Weighted clusters for the mixed-field Ising antiferromagnet on a bond-depleted pyrochlore lattice, J = (1, 1, 1, 1), g = 1.2, h = 1

Spins 1/2 with Pauli matrices X, Y, Z sit on an infinite pyrochlore lattice with 1/6 of its bonds removed. Its 3D cell has eight sites (A1, A2, B1 to B4, C1, C2), and B1(0,−1,0) is B1 shifted by (0,−1,0) cells. Each cell's 20 bonds form four symmetry classes:
class 1, J₁ = 1: B1–B2, B3–B4 (making dimers)
class 2, J₂ = 1: A1–B1, A1–B2, A1–B3, A1–B4, A2–B1(0,−1,0), A2–B2(0,−1,0), A2–B3, A2–B4 (making one-dimensional strands)
class 3, J₃ = 1: B1–C1, B1–C2(0,1,1), B2–C1(1,0,0), B2–C2(1,1,1), B3–C1(0,0,−1), B3–C2, B4–C1(1,0,−1), B4–C2(1,0,0) (making one-dimensional strands)
class 4, J₄ = 1: A1–A2, A1–A2(0,1,0) (making chains)
H = Σ J ZᵢZⱼ − h Σ Xᵢ − g Σ Zᵢ counts each bond once, with g = 1.2 and h = 1. Bound the ground-state energy per site, e.

Bounds are rounded outwards (lower ones down, upper ones up). Unless stated otherwise, gaps and percentages come from the printed numbers.

Let z₁, z₂, z₃, z₄ be the means of ⟨ZZ⟩ over each class, x(A), x(B), x(C) those of ⟨X⟩ over each letter's sites and m(A), m(B), m(C) those of ⟨Z⟩ over each letter's sites. Then e = 0.25 z₁ + z₂ + z₃ + 0.25 z₄ − 0.25 x(A) − 0.5 x(B) − 0.25 x(C) − 0.3 m(A) − 0.6 m(B) − 0.3 m(C). A site's X term anticommutes with its half of its bonds plus its Z term, of norm 4.2 at an A site, 3.7 at a B site and 3.2 at a C site. Their squares add, so e ≥ −(1/4)√(1² + 4.2²) − (1/2)√(1² + 3.7²) − (1/4)√(1² + 3.2²) ≥ −3.8339.

Any state bounds e from above. These repeat a unit along the given cell vectors, perhaps with commuting or disjoint gates on top, so that interval arithmetic can evaluate them on the infinite lattice.
optimized unit | repeated by | e ≤
eight unentangled spins | (1,0,0) (0,1,0) (0,0,1) | −1.7112
eight spins with 20 commuting gates exp(−iθSᶻSᶻ), one a bond, in local axes | (1,0,0) (0,1,0) (0,0,1) | −1.7226
one 16-site cluster | (1,0,0) (0,1,1) (0,1,−1) | −1.7198
one 16-site cluster joined by four 4-site gates | (1,0,1) (1,0,−1) (0,1,0) | −1.7290

For Anderson's cluster bound, spread one cell's total couplings, 2 for z₁, 8 for z₂, 8 for z₃, 2 for z₄, −2 for x(A), −4 for x(B), −2 for x(C), −2.4 for m(A), −4.8 for m(B) and −2.4 for m(C), over the matching terms in a cluster, to make an operator W. Averaged over its symmetry copies, ⟨W⟩ = 8e in the ground state, so e ≥ λ/8 for its lowest eigenvalue λ. The weights can be tuned, and other terms added with weights that cancel over equivalent places, since neither changes that average. These are four of 34 clusters tried with tuned weights, each the best trade-off of bound and simplicity in its size range, except IV, picked as a weaker contrast:
I, B1 with its five neighbours and one further site: B1, B2, C1, C2(0,1,1), B2(−1,0,0), A1, A2(0,1,0)
II, B1 with its five neighbours and three further sites: B1, B2, C1, C2(0,1,1), B2(−1,0,0), A1, A2(0,1,0), C1(1,0,0), C2(1,1,1)
III, a triangle with its eight neighbours: A1, B1, B2, A2(0,1,0), A2, B3, B4, C1, C1(1,0,0), C2(0,1,1), C2(1,1,1)
IV, A1 with its six neighbours and four further sites: A1, A2, A2(0,1,0), B1, B2, B3, B4, C1, C1(1,0,0), C1(0,0,−1), C1(1,0,−1)

The table has certified lower bounds on e, with the number of free weights in brackets. The gap is from a row's best bound to the best trial state's energy, relative to that energy's magnitude, 1.7290.
cluster | sites | bonds by class | equal weights | tuned weights | added pair terms | added three-site terms | gap | seconds
I | 7 | 1+4+4+1 | −1.8868 | −1.7779 (6) | −1.7698 (16) | −1.7695 (44) | 2.3% | 0.5
II | 9 | 1+4+6+1 | −1.9446 | −1.7689 (9) | −1.7669 (44) | not run | 2.2% | 0.9
III | 11 | 2+8+4+2 | −1.9723 | −1.7581 (14) | −1.7543 (67) | not run | 1.5% | 13
IV | 11 | 2+8+4+2 | −1.8452 | −1.7966 (3) | −1.7957 (8) | not run | 3.9% | 1
On III, tuned weights close 88% of the gap from −1.9723 and added pair terms 1.6%. The 9 sites of II beat the 11 of IV by 0.0288.

Number the sites of I from 1 to 7. Each row's terms share its weight evenly.
for | terms | equal weight | mean in a ground state of that W | tuned weight
z₁ | 1–2 | 2 | −0.595 | 2
z₂ | 1–6, 1–7 | 4 | −0.360 | 4.19
z₂ | 2–6, 2–7 | 4 | 0.061 | 3.81
z₃ | 1–3, 1–4 | 4 | −0.929 | 6.61
z₃ | 3–5, 4–5 | 4 | −0.841 | 1.39
z₄ | 6–7 | 2 | −0.179 | 2
x(A) | 6, 7 | −2 | 0.771 | −2
x(B) | 1 | −4/3 | 0.293 | −3.41
x(B) | 2 | −4/3 | 0.666 | −0.11
x(B) | 5 | −4/3 | 0.514 | −0.48
x(C) | 3, 4 | −2 | 0.222 | −2
m(A) | 6, 7 | −2.4 | 0.365 | −2.4
m(B) | 1 | −1.6 | −0.944 | −3.26
m(B) | 2 | −1.6 | 0.619 | −1.09
m(B) | 5 | −1.6 | −0.847 | −0.45
m(C) | 3, 4 | −2.4 | 0.967 | −2.4
Equal weights let m(B) be −0.944 on site 1 but 0.619 on the equivalent site 2. Tuning gives these two terms the weights −3.3 and −1.1, and both means become 0.070 in a mixture of the tuned W's lowest states. With these rounded weights, interval Cholesky factorization proves W ≥ −14.2230, so e ≥ −1.7779.

That optimum still tells apart operators that the lattice makes equivalent. Added terms equalize the sets (a) and (b) in turn, each the best of up to four tried, using two of the ten further free weights.
set | added terms | mean just before its turn | weight
(a) | Y₁Y₆, Y₁Y₇ | 0.087 | −0.52
(a) | Y₂Y₆, Y₂Y₇ | 0.317 | 0.52
(b) | Y₁Y₃, Y₁Y₄ | 0.113 | 0.28
(b) | Y₃Y₅, Y₄Y₅ | 0.088 | −0.28
The 16 earlier weights are now 2, 4, 4, 7.49, 0.51, 2, −2, −3.39, −0.46, −0.15, −2, −2.4, −3.49, −1.14, −0.17, −2.4. With this rounding, W ≥ −14.1616, so e ≥ −1.7702, a gain of 0.0077. With unrounded weights, the two steps bring 94% and 6% of the gain. The table's −1.7698 comes from a separate certificate, with all 16 free weights tuned to seven decimals.

The best lower bound is the table's entry for III with added pair terms, whose certificate isn't printed. So −1.7543 ≤ e ≤ −1.7290, which is 0.0178 to 0.0431 below the unentangled state's −1.7112. Diagonalizing 16 sites with periods (1,0,0) (0,2,0) (0,0,1) gives an uncertified −1.7238, which the upper bound rules out for the infinite lattice.
uncertified mean | optimum of cluster III | best trial state | difference × coefficient in e
z₁ | −0.5946 | −0.8332 | −0.0597
z₂ | −0.0933 | −0.0147 | 0.0786
z₃ | −0.8372 | −0.8697 | −0.0325
z₄ | −0.3279 | −0.2823 | 0.0114
x(A) | 0.7539 | 0.8017 | −0.0120
x(B) | 0.4187 | 0.3830 | 0.0179
x(C) | 0.4015 | 0.2928 | 0.0272
m(A) | 0.1447 | 0.2352 | −0.0272
m(B) | 0.0923 | 0.0382 | 0.0325
m(C) | −0.0127 | 0.0240 | −0.0110
The last column adds up to 0.0252, which differs from cluster III's gap of 0.0253 owing to rounding.

Retuning cluster III, without added terms, at other values of g gives these bounds, beside some of its uncertified means:
g | e ≥ | m(A) | m(B) | m(C)
0.45 | −1.7201 | 0.04 | 0.04 | −0.01
0.7 | −1.7285 | 0.06 | 0.06 | −0.02
0.95 | −1.7409 | 0.09 | 0.09 | −0.03
1.45 | −1.7807 | 0.17 | 0.13 | −0.02
1.7 | −1.8095 | 0.22 | 0.16 | −0.02
2.2 | −1.8885 | 0.31 | 0.21 | 0.02
Used as a trial state at another g, the original ground state has energy e + (−0.25 m(A) − 0.5 m(B) − 0.25 m(C))(g − 1.2), which can't be below that row's bound. Since e ≤ −1.7290, g = 2.2 gives 0.25 m(A) + 0.5 m(B) + 0.25 m(C) ≤ (−1.8885 + 1.7290)/(−1) ≤ 0.160 and g = 0.45 gives 0.25 m(A) + 0.5 m(B) + 0.25 m(C) ≥ (−1.7201 + 1.7290)/0.75 ≥ 0.011.